# Anderson's bound from overlapping clusters, with boundary terms: 6 electrons in 4 orbitals of carbonyl sulfide

Carbonyl sulfide (COS, SMILES O=C=S). Bond lengths in Å: O–C 1.15; C–S 1.54. We keep 6 electrons in 4 atom-centred combinations of RHF/6-31G orbitals, and freeze the other 24. They are 1 = sp(O), 2 = p(O), 3 = p(C), 4 = p(S). Only the Coulomb integrals (pp|qq) and the larger exchange integrals (pq|pq) are kept, and the mean field of the others is included in h.

H = Σ h_pq E_pq + ½ Σ (pq|rs) (E_pq E_rs − δ_qr E_ps), where E_pq = a†_p↑ a_q↑ + a†_p↓ a_q↓. It is defined by these rounded integrals, in units of 5 millihartree, with h_pq = h_qp and (pq|rs) = (qp|rs) = (rs|pq). Any others are zero.
h11 = −687, h22 = −623, h33 = −436, h44 = −321, h23 = −37, h24 = 6, h34 = −26
(11|11) = 178, (11|22) = 152, (11|33) = 67, (11|44) = 34, (22|22) = 168, (22|33) = 76, (22|44) = 37, (33|33) = 133, (33|44) = 59, (44|44) = 98
(12|12) = 23

Proved bounds are rounded outwards, and the gaps between them come from the printed numbers. Means, estimates and other approximate numbers below are rounded one at a time, so a list of them can miss its exact total in the last digit, and one that shows as zero may just be small. The bounds and gains that are used to compare choices come from unrounded coefficients, so a proof with rounded ones can differ from them. Choices that are combined are tuned again together, so their gains do not simply add.

The aim is to bound the lowest energy E of 6 electrons from below. If H is a sum of terms H_c on small clusters, and each has the lowest level e_c, then every H_c − e_c is a sum of squares, and E ≥ Σ e_c. Let z1 = E_11 − 1 be the excess of electrons in orbital 1, S1 its spin, T12 = E_12 + E_21 a hop and P12 = (E_12² + E_21²)/2 a pair hop, and so on.

## A trial state

For an upper bound use a Gutzwiller state ψ. Start from the determinant with these molecular orbitals, given as unnormalized combinations of orbitals 1 to 4:
two electrons in each of (1, 0, 0, 0), (0, 5, 2, 0) and (0, 0, 2, 5)
Expand it in occupations of the original orbitals, and multiply each term by g_p for every doubly occupied p, with g = (1, 0.5, 0.9, 0.6).
Summing exactly over its determinants gives ⟨z⟩ ≈ (1.00, 0.49, −0.11, 0.61) and E ≤ −2062.06.

## Making H short-ranged

Choose a few clusters so that every hop and exchange integral lies in one, preferring those whose couplings are strong and share an orbital: A = {1, 2, 3} and B = {2, 3, 4}. We allow at most four clusters of three orbitals, and stop sooner if an extra one would add little in that respect.
In terms of the z, H has the constant −1653.5, the linear terms −356.5 z1 − 285.5 z2 − 167.5 z3 − 142 z4, and the repulsion ½ Σ J_pq z_p z_q, with J_pq = (pp|qq) − ½ (pq|pq) for p ≠ q and J_pp = (pp|pp). An exchange integral also contributes (pq|pq)(P_pq − 2 S_p·S_q). The repulsion reaches beyond the clusters, so split it into a part that fits inside them and a long-ranged part W(z) that is a sum of squares when the charges add up to zero. The more is kept inside, the less is lost with W. Tuned numerically for clusters that share each term equally, and rounded, the part inside is
−33.1 z1² + 18 z2² + 15.6 z3² + 32.9 z4² − 8.1 z1 z2 − 1.9 z1 z3 − 25.5 z2 z3 − 29.7 z2 z4 − 7.9 z3 z4
Exact elimination shows that the rest, W, is nonnegative for charges that add up to zero. So W(z − m) ≥ 0 for m = (1, 0.5, −0.1, 0.6), which is near ⟨z⟩ and has the same sum as z. Dropping that square leaves W(z) − W(z − m), which has at most a constant and terms that are linear in z. Since Σ z = 2, we can also take a tuned chemical potential μ = −7.6 from every linear term and put it in the constant, which matters because the number of electrons in a cluster is not fixed. Then
H ≥ −1912.336 − 16.89 z1 − 33.43 z2 − 10.29 z3 − 54.42 z4 − 33.1 z1² + 18 z2² + 15.6 z3² + 32.9 z4² − 8.1 z1 z2 − 1.9 z1 z3 − 25.5 z2 z3 − 29.7 z2 z4 − 7.9 z3 z4 − 46 S1·S2 + 23 P12 − 37 T23 + 6 T24 − 26 T34

## Equal shares

Divide each term about equally among the clusters that contain it:
HA = −16.89 z1 − 16.7 z2 − 5.1 z3 − 33.1 z1² + 9 z2² + 7.8 z3² − 8.1 z1 z2 − 46 S1·S2 + 23 P12 − 1.9 z1 z3 − 12.8 z2 z3 − 18.5 T23
HB = −16.73 z2 − 5.19 z3 − 54.42 z4 + 9 z2² + 7.8 z3² + 32.9 z4² − 12.7 z2 z3 − 18.5 T23 − 29.7 z2 z4 + 6 T24 − 7.9 z3 z4 − 26 T34

| cluster | lowest level, rounded down, with its three best numbers of electrons |
| --- | --- |
| A | −77.77 with 4 (singlet); −77.77 with 5 (doublet); −77.79 with 6 (singlet) |
| B | −78.69 with 4 (singlet); −78.71 with 5 (doublet); −76.94 with 6 (singlet) |

So E ≥ −1912.336 − 77.79 − 78.71 = −2068.836.

## Where the clusters disagree

The bound can be low because we dropped a square, or because the separate ground states of the clusters fail to fit together into one state of all the electrons. To fit, they must at least agree about the orbitals that they share. We compare seven types of operator on those orbitals: charges, squared charges, products of charges, hops, spin couplings, pair hops and hops times charges, by which we mean (z_p + z_q) T_pq. Here are the means in those ground states, for up to three operators of each type, on which they differ most.

| operator | in each cluster | in ψ |
| --- | --- | --- |
| z2 | 1.00 in A, 0.88 in B | 0.49 |
| z3 | 1.00 in A, 0.28 in B | −0.11 |
| z2² | 1.00 in A, 0.88 in B | 0.54 |
| z3² | 1.00 in A, 0.28 in B | 0.42 |
| z2 z3 | 1.00 in A, 0.16 in B | −0.27 |
| T23 | 0.00 in A, 0.59 in B | 1.43 |
| (z2 + z3) T23 | 0.00 in A, 0.59 in B | 0.34 |

Adding x times an operator to one cluster and taking it from another leaves the sum unchanged. To first order it raises the bound by x times the difference of the means, so it should be added where its mean is larger. But that holds only until another level of a cluster becomes its lowest, which can be almost at once, as tuning μ tends to leave two levels nearly tied. So the means are only a guide. Even operators that aren't in H can be moved.

Here is the bound when some types of operator may be moved in the best way, with μ and the split of the repulsion tuned again each time (computed, not proved). With exactly equal shares it is about −2068.75, and all the types together would give about −2062.20. To find which of them matter, add them one at a time, best first. Stop at four, or once all the rest would gain less than 1 millihartree or 8% of the remaining gap to the upper bound. Besides rounding, two things can make a proof fall short of these bounds: its tuning favours small coefficients, and leaves W a safety margin.

Alone: charges, −2062.21; squared charges, −2066.82; products of charges, −2067.03; hops, −2068.09; spin couplings, −2067.05; pair hops, −2068.55; hops times charges, −2068.72. Take the charges.

## A second bound

Tuned again for that choice, and rounded, the part inside is
13.5 z1² + 50.3 z2² + 4.4 z3² + 45.5 z4² + 75.5 z1 z2 − 25.8 z1 z3 − 19.7 z2 z3 − 6.5 z3 z4
Exact elimination shows that the new W is also nonnegative for charges that add up to zero. With the same m, and μ = −7.4,
H ≥ −1800.111 − 154.48 z1 − 166.77 z2 + 7.43 z3 − 84.45 z4 + 13.5 z1² + 50.3 z2² + 4.4 z3² + 45.5 z4² + 75.5 z1 z2 − 25.8 z1 z3 − 19.7 z2 z3 − 6.5 z3 z4 − 46 S1·S2 + 23 P12 − 37 T23 + 6 T24 − 26 T34

Letting the charges move, and rounding, gives
HA = −154.48 z1 − 118.9 z2 + 21.3 z3 + 13.5 z1² + 25.1 z2² + 2.2 z3² + 75.5 z1 z2 − 46 S1·S2 + 23 P12 − 25.8 z1 z3 − 9.8 z2 z3 − 18.5 T23
HB = −47.87 z2 − 13.87 z3 − 84.45 z4 + 25.2 z2² + 2.2 z3² + 45.5 z4² − 9.9 z2 z3 − 18.5 T23 + 6 T24 − 6.5 z3 z4 − 26 T34

| cluster | lowest level, rounded down, with its three best numbers of electrons |
| --- | --- |
| A | −171.45 with 4 (singlet); −171.44 with 5 (doublet); −171.38 with 6 (singlet) |
| B | −90.75 with 4 (singlet); −90.72 with 5 (doublet); −89.69 with 6 (singlet) |

So E ≥ −1800.111 − 171.45 − 90.75 = −2062.311.

The lower bound is at most 0.26 below the upper bound. Evaluating each nonnegative part in ψ shows where that slack lies.

| part | slack |
| --- | --- |
| the dropped square W(z − m) | 0.06 |
| cluster A, above its lowest level | 0.10 |
| cluster B, above its lowest level | 0.09 |
| rounding of the total and of the rows above | 0.01 |

## Result

So, rounding outwards, −2062.32 ≤ E ≤ −2062.06 is proved for this Hamiltonian. The window is 0.26 wide (about 1.3 millihartree). Diagonalizing in floating point gives E ≈ −2062.20, which isn't part of the proof.

# The same method for 5 electrons in 5 orbitals of the vinoxy radical with its C2–O bond stretched to 1.65 Å

The vinoxy radical (C₂H₃O, SMILES [CH2]C=O, with its heavy atoms numbered from the left), with its C2–O bond stretched from 1.23 to 1.65 Å. Bond lengths in Å: C1–C2 1.41. We keep 5 electrons in 5 atom-centred combinations of ROHF/6-31G orbitals of the doublet, and freeze the other 18. They are 1 = sp(C2→O), 2 = sp(O→C2), 3 = p(C1), 4 = p(C2), 5 = p(O). Only the Coulomb integrals (pp|qq) and the larger exchange integrals (pq|pq) are kept, and the mean field of the others is included in h. Off-diagonal elements of h that are smaller than 30 millihartree are dropped.

H = Σ h_pq E_pq + ½ Σ (pq|rs) (E_pq E_rs − δ_qr E_ps), where E_pq = a†_p↑ a_q↑ + a†_p↓ a_q↓. It is defined by these rounded integrals, in units of 10 millihartree, with h_pq = h_qp and (pq|rs) = (qp|rs) = (rs|pq). Any others are zero.
h11 = −214, h22 = −253, h33 = −138, h44 = −186, h55 = −231, h12 = −30, h34 = −13, h45 = −7
(11|11) = 74, (11|22) = 44, (11|33) = 30, (11|44) = 58, (11|55) = 37, (22|22) = 92, (22|33) = 20, (22|44) = 33, (22|55) = 76, (33|33) = 60, (33|44) = 32, (33|55) = 19, (44|44) = 61, (44|55) = 29, (55|55) = 82
(14|14) = 5, (25|25) = 6

The aim is to bound the lowest energy E of 5 electrons from below.

## A trial state

For an upper bound use a Gutzwiller state ψ. Start from the determinant with these molecular orbitals, given as unnormalized combinations of orbitals 1 to 5:
two electrons in each of (7, 10, 0, 0, 0) and (0, 0, 20, 14, 15)
one up electron in (0, 0, −3, −1, 5)
Expand it in occupations of the original orbitals, and multiply each term by g_p for every doubly occupied p, with g = (0.75, 0.7, 0.35, 0.95, 0.2).
Summing exactly over its determinants gives ⟨z⟩ ≈ (−0.22, 0.22, −0.03, 0.01, 0.01) and E ≤ −712.65.

## Making H short-ranged

Choose a few clusters so that every hop and exchange integral lies in one, preferring those whose couplings are strong and share an orbital: A = {1, 2, 4}, B = {1, 2, 5}, C = {1, 3, 4} and D = {3, 4, 5}. We allow at most four clusters of three orbitals, and stop sooner if an extra one would add little in that respect.
In terms of the z, H has the constant −649.5, the linear terms −10.5 z1 − 37 z2 − 7 z3 − 6 z4 − 32 z5, and the repulsion ½ Σ J_pq z_p z_q, with J_pq = (pp|qq) − ½ (pq|pq) for p ≠ q and J_pp = (pp|pp). An exchange integral also contributes (pq|pq)(P_pq − 2 S_p·S_q). The repulsion reaches beyond the clusters, so split it into a part that fits inside them and a long-ranged part W(z) that is a sum of squares when the charges add up to zero. Tuned numerically for clusters that share each term equally, and rounded, the part inside is
6.4 z1² + 13.2 z2² + 29.8 z3² + 7.8 z4² + 22.5 z5² − 19.3 z1 z2 + 11.4 z1 z3 + 13.6 z1 z4 − 6.2 z1 z5 − 10.3 z2 z4 + 28.2 z2 z5 + 9.2 z3 z4 + 1.6 z3 z5 − 11.2 z4 z5
Exact elimination shows that the rest, W, is nonnegative for charges that add up to zero. So W(z − m) ≥ 0 for m = (−0.2, 0.2, 0, 0, 0), which is near ⟨z⟩ and has the same sum as z. Dropping that square leaves W(z) − W(z − m), which has at most a constant and terms that are linear in z. Since Σ z = 0, we can also take a tuned chemical potential μ = −16.9 from every linear term and put it in the constant, which matters because the number of electrons in a cluster is not fixed. Then
H ≥ −649.504 + 6.82 z1 − 19.64 z2 + 10.18 z3 + 11.18 z4 − 14.78 z5 + 6.4 z1² + 13.2 z2² + 29.8 z3² + 7.8 z4² + 22.5 z5² − 19.3 z1 z2 + 11.4 z1 z3 + 13.6 z1 z4 − 6.2 z1 z5 − 10.3 z2 z4 + 28.2 z2 z5 + 9.2 z3 z4 + 1.6 z3 z5 − 11.2 z4 z5 − 30 T12 − 10 S1·S4 + 5 P14 − 12 S2·S5 + 6 P25 − 13 T34 − 7 T45

## Equal shares

Divide each term about equally among the clusters that contain it:
HA = 2.3 z1 − 9.8 z2 + 3.7 z4 + 2.1 z1² + 6.6 z2² + 2.6 z4² − 9.7 z1 z2 − 15 T12 + 6.8 z1 z4 − 5 S1·S4 + 2.5 P14 − 10.3 z2 z4
HB = 2.3 z1 − 9.84 z2 − 7.4 z5 + 2.1 z1² + 6.6 z2² + 11.3 z5² − 9.6 z1 z2 − 15 T12 − 6.2 z1 z5 + 28.2 z2 z5 − 12 S2·S5 + 6 P25
HC = 2.22 z1 + 5.1 z3 + 3.7 z4 + 2.2 z1² + 14.9 z3² + 2.6 z4² + 11.4 z1 z3 + 6.8 z1 z4 − 5 S1·S4 + 2.5 P14 + 4.6 z3 z4 − 6.5 T34
HD = 5.08 z3 + 3.78 z4 − 7.38 z5 + 14.9 z3² + 2.6 z4² + 11.2 z5² + 4.6 z3 z4 − 6.5 T34 + 1.6 z3 z5 − 11.2 z4 z5 − 7 T45

| cluster | lowest level, rounded down, with its three best numbers of electrons |
| --- | --- |
| A | −23.54 with 2 (singlet); −23.57 with 3 (doublet); −23.57 with 4 (singlet) |
| B | −24.07 with 2 (singlet); −24.06 with 3 (doublet); −24.05 with 4 (singlet) |
| C | −8.31 with 2 (singlet); −8.41 with 3 (doublet); −4.16 with 4 (singlet) |
| D | −7.54 with 2 (singlet); −11.19 with 3 (doublet); −9.49 with 4 (singlet) |

So E ≥ −649.504 − 23.57 − 24.07 − 8.41 − 11.19 = −716.744.

## Where the clusters disagree

The bound can be low because we dropped a square, or because the separate ground states of the clusters fail to fit together into one state of all the electrons. Here are the means in those ground states, for up to three operators of each type, on which they differ most.

| operator | in each cluster | in ψ |
| --- | --- | --- |
| z1 | −0.21 in A, −0.79 in B, 0.69 in C | −0.22 |
| z4 | 0.00 in A, −0.50 in C, −0.03 in D | 0.01 |
| z5 | −0.71 in B, 0.11 in D | 0.01 |
| z1² | 0.40 in A, 0.80 in B, 1.00 in C | 0.39 |
| z4² | 0.00 in A, 0.77 in C, 0.32 in D | 0.26 |
| z5² | 1.00 in B, 0.16 in D | 0.04 |
| z1 z2 | −0.40 in A, −0.51 in B | −0.39 |
| T12 | 1.87 in A, 1.12 in B | 1.86 |
| S1·S2 | −0.45 in A, −0.15 in B | −0.46 |
| P12 | 0.33 in A, 0.14 in B | 0.32 |
| z1 z4 | 0.00 in A, −0.77 in C | 0.00 |
| S1·S4 | 0.04 in A, 0.00 in C | 0.00 |
| P14 | 0.00 in A, −0.59 in C | 0.00 |
| z3 z4 | 0.00 in C, −0.20 in D | −0.24 |
| T34 | 0.84 in C, 1.41 in D | 1.67 |
| S3·S4 | 0.00 in C, −0.36 in D | −0.53 |
| P34 | 0.00 in C, 0.19 in D | 0.23 |
| (z3 + z4) T34 | −0.63 in C, −0.10 in D | −0.01 |

Here is the bound when some types of operator may be moved in the best way, with μ and the split of the repulsion tuned again each time (computed, not proved). With exactly equal shares it is about −716.60, and all the types together would give about −714.48.

Alone: charges, −716.31; squared charges, −715.96; products of charges, −716.40; hops, −716.25; spin couplings, −716.09; pair hops, −716.50; hops times charges, −716.49. Take the squared charges.

Adding next: charges, −715.62; products of charges, −715.84; hops, −715.61; spin couplings, −715.33; pair hops, −715.74; hops times charges, −715.92. Take the spin couplings.

Adding next: charges, −715.02; products of charges, −715.25; hops, −715.29; pair hops, −715.24; hops times charges, −715.33. Take the charges.

Adding next: products of charges, −714.99; hops, −714.68; pair hops, −714.65; hops times charges, −715.02. Take the pair hops.

## A second bound

Tuned again for that choice, and rounded, the part inside is
14.5 z1² + 36.7 z2² + 19.3 z3² − z4² + 26.3 z5² + 12.3 z1 z2 − 3.1 z1 z3 + 1.7 z1 z4 − 7.7 z2 z4 + 49.1 z2 z5 − 10.1 z3 z4 − 6.3 z3 z5 − 16.9 z4 z5
Exact elimination shows that the new W is also nonnegative for charges that add up to zero. With the same m, and μ = −14.1,
H ≥ −649.504 + 0.94 z1 − 25.52 z2 + 4.48 z3 + 5.48 z4 − 20.52 z5 + 14.5 z1² + 36.7 z2² + 19.3 z3² − z4² + 26.3 z5² + 12.3 z1 z2 − 3.1 z1 z3 + 1.7 z1 z4 − 7.7 z2 z4 + 49.1 z2 z5 − 10.1 z3 z4 − 6.3 z3 z5 − 16.9 z4 z5 − 30 T12 − 10 S1·S4 + 5 P14 − 12 S2·S5 + 6 P25 − 13 T34 − 7 T45

Letting the squared charges, spin couplings, charges and pair hops move, and rounding, gives
HA = −1.6 z1 − 8 z2 + 1.8 z4 + 3.9 z1² + 13.1 z2² + 0.8 z4² + 6.2 z1 z2 − 15 T12 − 3.8 S1·S2 + 9.1 P12 + 0.8 z1 z4 − 10 S1·S4 + 4.7 P14 − 7.7 z2 z4
HB = 2.6 z1 − 17.52 z2 − 12.1 z5 + 10.4 z1² + 23.6 z2² + 14.7 z5² + 6.1 z1 z2 − 15 T12 + 3.8 S1·S2 − 9.1 P12 + 49.1 z2 z5 − 12 S2·S5 + 6 P25
HC = −0.06 z1 + 0.4 z3 + 0.2 z4 + 0.2 z1² + 10.6 z3² + 1.7 z4² − 3.1 z1 z3 + 0.9 z1 z4 + 0.3 P14 − 5 z3 z4 − 6.5 T34 − 7.8 S3·S4 + 2.3 P34
HD = 4.08 z3 + 3.48 z4 − 8.42 z5 + 8.7 z3² − 3.5 z4² + 11.6 z5² − 5.1 z3 z4 − 6.5 T34 + 7.8 S3·S4 − 2.3 P34 − 6.3 z3 z5 − 16.9 z4 z5 − 7 T45

| cluster | lowest level, rounded down, with its three best numbers of electrons |
| --- | --- |
| A | −20.97 with 2 (singlet); −20.96 with 3 (doublet); −21 with 4 (singlet) |
| B | −26.71 with 2 (singlet); −26.67 with 3 (doublet); −26.65 with 4 (singlet) |
| C | −2.01 with 2 (singlet); −2.1 with 3 (doublet); −2.08 with 4 (singlet) |
| D | −15.64 with 3 (doublet); −15.06 with 4 (singlet); −15.57 with 5 (doublet) |

So E ≥ −649.504 − 21 − 26.71 − 2.1 − 15.64 = −714.954.

The lower bound is at most 2.31 below the upper bound.

| part | slack |
| --- | --- |
| the dropped square W(z − m) | 0.07 |
| cluster A, above its lowest level | 0.72 |
| cluster B, above its lowest level | 1.06 |
| cluster C, above its lowest level | 0.21 |
| cluster D, above its lowest level | 0.23 |
| rounding of the total and of the rows above | 0.02 |

## Result

So, rounding outwards, −714.96 ≤ E ≤ −712.65 is proved for this Hamiltonian. The window is 2.31 wide (about 23 millihartree). Diagonalizing in floating point gives E ≈ −713.68, which isn't part of the proof.

# The same method for 5 electrons in 5 orbitals of the vinoxy radical with its C2–O bond stretched to 2.25 Å

The vinoxy radical (C₂H₃O, SMILES [CH2]C=O, with its heavy atoms numbered from the left), with its C2–O bond stretched from 1.23 to 2.25 Å. Bond lengths in Å: C1–C2 1.41. We keep 5 electrons in 5 atom-centred combinations of ROHF/6-31G orbitals of the doublet, and freeze the other 18. They are 1 = sp(C2→O), 2 = p(O→C2), 3 = pz(C1), 4 = pz(C2), 5 = pz(O). Only the Coulomb integrals (pp|qq) and the larger exchange integrals (pq|pq) are kept, and the mean field of the others is included in h. Off-diagonal elements of h that are smaller than 30 millihartree are dropped.

H = Σ h_pq E_pq + ½ Σ (pq|rs) (E_pq E_rs − δ_qr E_ps), where E_pq = a†_p↑ a_q↑ + a†_p↓ a_q↓. It is defined by these rounded integrals, in units of 10 millihartree, with h_pq = h_qp and (pq|rs) = (qp|rs) = (rs|pq). Any others are zero.
h11 = −182, h22 = −209, h33 = −132, h44 = −167, h55 = −207, h12 = −13, h34 = −13
(11|11) = 66, (11|22) = 31, (11|33) = 30, (11|44) = 55, (11|55) = 27, (22|22) = 77, (22|33) = 17, (22|44) = 25, (22|55) = 71, (33|33) = 60, (33|44) = 32, (33|55) = 16, (44|44) = 61, (44|55) = 22, (55|55) = 82
(14|14) = 4, (25|25) = 4

The aim is to bound the lowest energy E of 5 electrons from below.

## A trial state

For an upper bound use a Gutzwiller state ψ. Start from the determinant with these molecular orbitals, given as unnormalized combinations of orbitals 1 to 5:
two electrons in each of (7, 10, 0, 0, 0) and (0, 0, 1, 1, 0)
one up electron in (0, 0, 0, 0, 1)
Expand it in occupations of the original orbitals, and multiply each term by g_p for every doubly occupied p, with g = (0.5, 0.5, 0.6, 0.6, 1).
Summing exactly over its determinants gives ⟨z⟩ ≈ (−0.15, 0.15, 0.00, 0.00, 0.00) and E ≤ −604.70.

## Making H short-ranged

Choose a few clusters so that every hop and exchange integral lies in one, preferring those whose couplings are strong and share an orbital: A = {1, 2, 4}, B = {1, 2, 5} and C = {1, 3, 4}. We allow at most four clusters of three orbitals, and stop sooner if an extra one would add little in that respect.
In terms of the z, H has the constant −575, the linear terms −8 z1 − 28.5 z2 − 7 z3 − 4.5 z4 − 32 z5, and the repulsion ½ Σ J_pq z_p z_q, with J_pq = (pp|qq) − ½ (pq|pq) for p ≠ q and J_pp = (pp|pp). An exchange integral also contributes (pq|pq)(P_pq − 2 S_p·S_q). The repulsion reaches beyond the clusters, so split it into a part that fits inside them and a long-ranged part W(z) that is a sum of squares when the charges add up to zero. Tuned numerically for clusters that share each term equally, and rounded, the part inside is
13 z1² + 16.3 z2² + 15.8 z3² + 11.2 z4² + 23.1 z5² − 7.7 z1 z2 + 2.3 z1 z3 + 19.6 z1 z4 − 8.7 z1 z5 + 1.9 z2 z4 + 29.2 z2 z5 − 1.4 z3 z4
Exact elimination shows that the rest, W, is nonnegative for charges that add up to zero. So W(z − m) ≥ 0 for m = (−0.1, 0.1, 0, 0, 0), which is near ⟨z⟩ and has the same sum as z. Dropping that square leaves W(z) − W(z − m), which has at most a constant and terms that are linear in z. Since Σ z = 0, we can also take a tuned chemical potential μ = −18.6 from every linear term and put it in the constant, which matters because the number of electrons in a cluster is not fixed. Then
H ≥ −575.035 + 10.47 z1 − 9.33 z2 + 10.53 z3 + 13.07 z4 − 12.99 z5 + 13 z1² + 16.3 z2² + 15.8 z3² + 11.2 z4² + 23.1 z5² − 7.7 z1 z2 + 2.3 z1 z3 + 19.6 z1 z4 − 8.7 z1 z5 + 1.9 z2 z4 + 29.2 z2 z5 − 1.4 z3 z4 − 13 T12 − 8 S1·S4 + 4 P14 − 8 S2·S5 + 4 P25 − 13 T34

## Equal shares

Divide each term about equally among the clusters that contain it:
HA = 3.5 z1 − 4.7 z2 + 6.5 z4 + 4.3 z1² + 8.2 z2² + 5.6 z4² − 3.9 z1 z2 − 6.5 T12 + 9.8 z1 z4 − 4 S1·S4 + 2 P14 + 1.9 z2 z4
HB = 3.5 z1 − 4.63 z2 − 12.99 z5 + 4.3 z1² + 8.1 z2² + 23.1 z5² − 3.8 z1 z2 − 6.5 T12 − 8.7 z1 z5 + 29.2 z2 z5 − 8 S2·S5 + 4 P25
HC = 3.47 z1 + 10.53 z3 + 6.57 z4 + 4.4 z1² + 15.8 z3² + 5.6 z4² + 2.3 z1 z3 + 9.8 z1 z4 − 4 S1·S4 + 2 P14 − 1.4 z3 z4 − 13 T34

| cluster | lowest level, rounded down, with its three best numbers of electrons |
| --- | --- |
| A | −8.1 with 2 (singlet); −8.11 with 3 (doublet); −5.52 with 4 (singlet) |
| B | −3.77 with 2 (triplet); −8.73 with 3 (doublet); −8.78 with 4 (singlet) |
| C | −17.13 with 2 (singlet); −17.22 with 3 (doublet); −9.24 with 4 (singlet) |

So E ≥ −575.035 − 8.11 − 8.78 − 17.22 = −609.145.

## Where the clusters disagree

The bound can be low because we dropped a square, or because the separate ground states of the clusters fail to fit together into one state of all the electrons. Here are the means in those ground states, for up to three operators of each type, on which they differ most.

| operator | in each cluster | in ψ |
| --- | --- | --- |
| z1 | 0.60 in A, 0.78 in B, 0.00 in C | −0.15 |
| z2 | 0.34 in A, −0.76 in B | 0.15 |
| z4 | −0.95 in A, 0.06 in C | 0.00 |
| z1² | 0.66 in A, 0.79 in B, 0.00 in C | 0.24 |
| z2² | 0.34 in A, 0.79 in B | 0.24 |
| z4² | 1.00 in A, 0.30 in C | 0.26 |
| z1 z2 | 0.00 in A, −0.76 in B | −0.24 |
| T12 | 0.94 in A, 1.23 in B | 1.62 |
| S1·S2 | 0.00 in A, −0.16 in B | −0.57 |
| P12 | 0.00 in A, 0.11 in B | 0.19 |
| (z1 + z2) T12 | 0.92 in A, 0.00 in B | 0.00 |
| z1 z4 | −0.66 in A, 0.00 in C | 0.00 |
| S1·S4 | 0.00 in A, 0.05 in C | 0.00 |
| P14 | −0.26 in A, 0.00 in C | 0.00 |

Here is the bound when some types of operator may be moved in the best way, with μ and the split of the repulsion tuned again each time (computed, not proved). With exactly equal shares it is about −608.87, and all the types together would give about −605.76.

Alone: charges, −607.20; squared charges, −607.41; products of charges, −608.34; hops, −608.83; spin couplings, −608.84; pair hops, −608.81; hops times charges, −608.29. Take the charges.

Adding next: squared charges, −605.96; products of charges, −606.96; hops, −607.18; spin couplings, −606.98; pair hops, −607.19; hops times charges, −607.19. Take the squared charges.

Adding next: products of charges, −605.96; hops, −605.93; spin couplings, −605.76; pair hops, −605.96; hops times charges, −605.96. Take the spin couplings.

## A second bound

Tuned again for that choice, and rounded, the part inside is
12 z1² + 30.7 z2² + 17 z3² + 11.5 z4² + 34.9 z5² + 2.3 z1 z2 − 0.5 z1 z3 + 16.5 z1 z4 + 2 z2 z4 + 55.3 z2 z5
Exact elimination shows that the new W is also nonnegative for charges that add up to zero. With the same m, and μ = −18.5,
H ≥ −575.001 + 9.17 z1 − 11.31 z2 + 10.15 z3 + 12.65 z4 − 14.83 z5 + 12 z1² + 30.7 z2² + 17 z3² + 11.5 z4² + 34.9 z5² + 2.3 z1 z2 − 0.5 z1 z3 + 16.5 z1 z4 + 2 z2 z4 + 55.3 z2 z5 − 13 T12 − 8 S1·S4 + 4 P14 − 8 S2·S5 + 4 P25 − 13 T34

Letting the charges, squared charges and spin couplings move, and rounding, gives
HA = 6.7 z1 − 2.7 z2 + z4 + 14.3 z1² + 11.6 z2² + 0.4 z4² + 1.1 z1 z2 − 6.5 T12 − 6.5 S1·S2 + 8.3 z1 z4 − 0.3 S1·S4 + 2 P14 + 2 z2 z4
HB = 2.4 z1 − 8.61 z2 − 14.83 z5 − 2.4 z1² + 19.1 z2² + 34.9 z5² + 1.2 z1 z2 − 6.5 T12 + 6.5 S1·S2 + 55.3 z2 z5 − 8 S2·S5 + 4 P25
HC = 0.07 z1 + 10.15 z3 + 11.65 z4 + 0.1 z1² + 17 z3² + 11.1 z4² − 0.5 z1 z3 + 8.2 z1 z4 − 7.7 S1·S4 + 2 P14 − 13 T34

| cluster | lowest level, rounded down, with its three best numbers of electrons |
| --- | --- |
| A | −2.24 with 2 (singlet); −2.36 with 3 (doublet); −2.33 with 4 (singlet) |
| B | −12.7 with 2 (singlet); −12.63 with 3 (doublet); −12.71 with 4 (singlet) |
| C | −15.84 with 2 (singlet); −15.94 with 3 (doublet); −15.99 with 4 (singlet) |

So E ≥ −575.001 − 2.36 − 12.71 − 15.99 = −606.061.

The lower bound is at most 1.37 below the upper bound.

| part | slack |
| --- | --- |
| the dropped square W(z − m) | 0.02 |
| cluster A, above its lowest level | 0.23 |
| cluster B, above its lowest level | 0.60 |
| cluster C, above its lowest level | 0.50 |
| rounding of the total and of the rows above | 0.02 |

## Result

So, rounding outwards, −606.07 ≤ E ≤ −604.70 is proved for this Hamiltonian. The window is 1.37 wide (about 14 millihartree). Diagonalizing in floating point gives E ≈ −605.56, which isn't part of the proof.